The best shape of cluster for the mass-imbalanced Hubbard model on the triangular lattice at n = 13/8

Spin-½ electrons move on an infinite two-dimensional lattice. The bond vectors, in the lattice basis, are (1,0), (0,1), (1,1). Each site has six bonds.

  H = Σ_bonds [−t↑ T↑_ij − t↓ T↓_ij] + Σ_sites U d_i,

with T↑_ij = c†_i↑ c_j↑ + h.c., T↓_ij = c†_i↓ c_j↓ + h.c., n_i = n_i↑ + n_i↓ and d_i = n_i↑ n_i↓. Here t↑ = 1, t↓ = 0.2 and U = 10. There are n = 13/8 electrons per site, with any magnetization, and e is the ground-state energy per site.

Which of these clusters of four sites gives the highest lower bound on e? Sites are named by position, so 10 is the site at (1,0).
  (a) 00 01 10 12
  (b) 01 10 11 22
  (c) 00 01 02 11
  (d) 00 01 10 11

Bounds are rounded outwards (lower ones down, upper ones up), and a tiny safety margin can shift even round values. Gaps come from the printed numbers.

Averaging a ground state over the lattice's symmetries keeps its energy and gives equivalent terms equal means. So if a cluster operator h has the same total coefficient, for each type of term, as one cell of H − μ Σ n_i, then e − 1.625μ = ⟨h⟩, which is at least the lowest level λ of h over all sectors of particle number and Sᶻ. Each bound has its own best μ, and a cluster's means refer to a mixture of the lowest states of h with the right density. A cell has three bonds, so with the sites numbered as listed, equal weights are:
cluster | bonds | shape | weight of a bond | of a site
(a) | 12 13 24 | path | 1 | 1/4
(b) | 13 23 34 | star | 1 | 1/4
(c) | 12 14 23 24 | triangle, one dangling site | 3/4 | 1/4
(d) | 12 13 14 24 34 | two triangles | 3/5 | 1/4

Upper bounds come from trial states. Uncorrelated sites, filled at random so as to minimize just the on-site terms, have energy 6.25. A Hartree–Fock state (local spins up to 0.19, a net spin of 0.19 per site) gives e ≤ 5.4154. Separate strips holding 5/6 of the bonds, in matrix-product states of bond dimension 50, give e ≤ 5.7892. A gap is the distance from a lower bound to 5.4154, relative to the energy 6.25 − 5.4154 = 0.8346 gained over the uncorrelated sites.

Each bound is at its best μ. N lists the particle numbers in one optimal mixture, with uncertified probabilities.
cluster | equal weights | optimized weights | gap | N | seconds
(a) | 4.3229 | 4.3684 | 125% | 6 (0.50), 7 (0.50) | <0.1
(b) | 4.5179 | 4.5729 | 101% | 5 (0.05), 6 (0.40), 7 (0.55) | 0.1
(c) | 4.7641 | 5.1249 | 35% | 5 (0.06), 6 (0.48), 7 (0.37), 8 (0.09) | 0.1
(d) | 5.0130 | 5.1249 | 35% | 6 (0.53), 7 (0.44), 8 (0.03) | 0.1

Clusters (c) and (d) tie for best after optimization, while with equal weights (d) is best. Reweighting helps (c) most, by 0.3608.

The weights of (a), at μ = 12.51, round to
  h = −0.2 T↓_12 − 0.4(T↓_13 + T↓_24)/2 − 1.31 T↑_12 − 1.69(T↑_13 + T↑_24)/2 + 4.69(d_1 + d_2)/2 + 5.31(d_3 + d_4)/2 − 6.57(n_1 + n_2)/2 − 5.94(n_3 + n_4)/2.
With 0, 1, 2, … electrons the lowest levels are about 0.00, −4.95, −8.41, −11.16, −13.67, −15.13, −15.961, −15.959, −15.02. The proved minimum gives e ≥ −15.9614 + 12.51 × 1.625 ≥ 4.3673. A separate certificate, not shown, has less rounded coefficients, and its own minimum over all particle numbers gives 4.3684.

For (c), at μ = 13, h is the sum over rows of the coefficient times the average of the operators.
operators | equal share | mean at equal shares (uncertified) | optimized coefficient, rounded
T↑_ij, total −3:
  T↑_12, T↑_24 | 1/2 | 0.45 | −2
  T↑_14 | 1/4 | 0.32 | −1
  T↑_23 | 1/4 | 0.76 | 0
T↓_ij, total −0.6:
  T↓_12, T↓_24 | 1/2 | 0.00 | −0.45
  T↓_14 | 1/4 | 0.00 | −0.15
  T↓_23 | 1/4 | 0.00 | 0
d_i, total 10:
  d_1, d_4 | 1/2 | 0.66 | 4.75
  d_2 | 1/4 | 0.44 | 2.37
  d_3 | 1/4 | 0.74 | 2.88
n_i, total −13:
  n_1, n_4 | 1/2 | 1.66 | −6.75
  n_2 | 1/4 | 1.44 | −3.38
  n_3 | 1/4 | 1.74 | −2.87
The levels are about 0.00, −5.38, −8.63, −11.50, −14.09, −16.003, −16.010, −16.010, −16.000. The proved minimum gives e ≥ −16.0101 + 13 × 1.625 = 5.1149. A separate certificate with less rounded coefficients gives 5.1249. Equal weights let ⟨T↑_23⟩ exceed ⟨T↑_14⟩ by 0.44, and the optimum brings both to about 0.38.

The gap 0.2905 of (c) splits among the terms of H by the difference of their uncertified means:
term | coefficient per site | mean in the bound | in the best trial state | part of the gap
T↑_ij | −3 | 0.375 | 0.278 | 0.291
T↓_ij | −0.6 | 0.000 | 0.000 | 0.000
d_i | 10 | 0.625 | 0.625 | 0.000

Two shapes can share H, each adding its own λ. Pairing (c) with (a), (b) or (d) gains nothing at this precision.

Result: 5.1249 ≤ e ≤ 5.4154, a gap of 35%. The lower bound comes from the separate certificate for cluster (c).

With U set to zero, the optimized bounds become (a) −1.8816, (b) −1.7294, (c) −1.1251 and (d) −1.1251, so the lead is unchanged.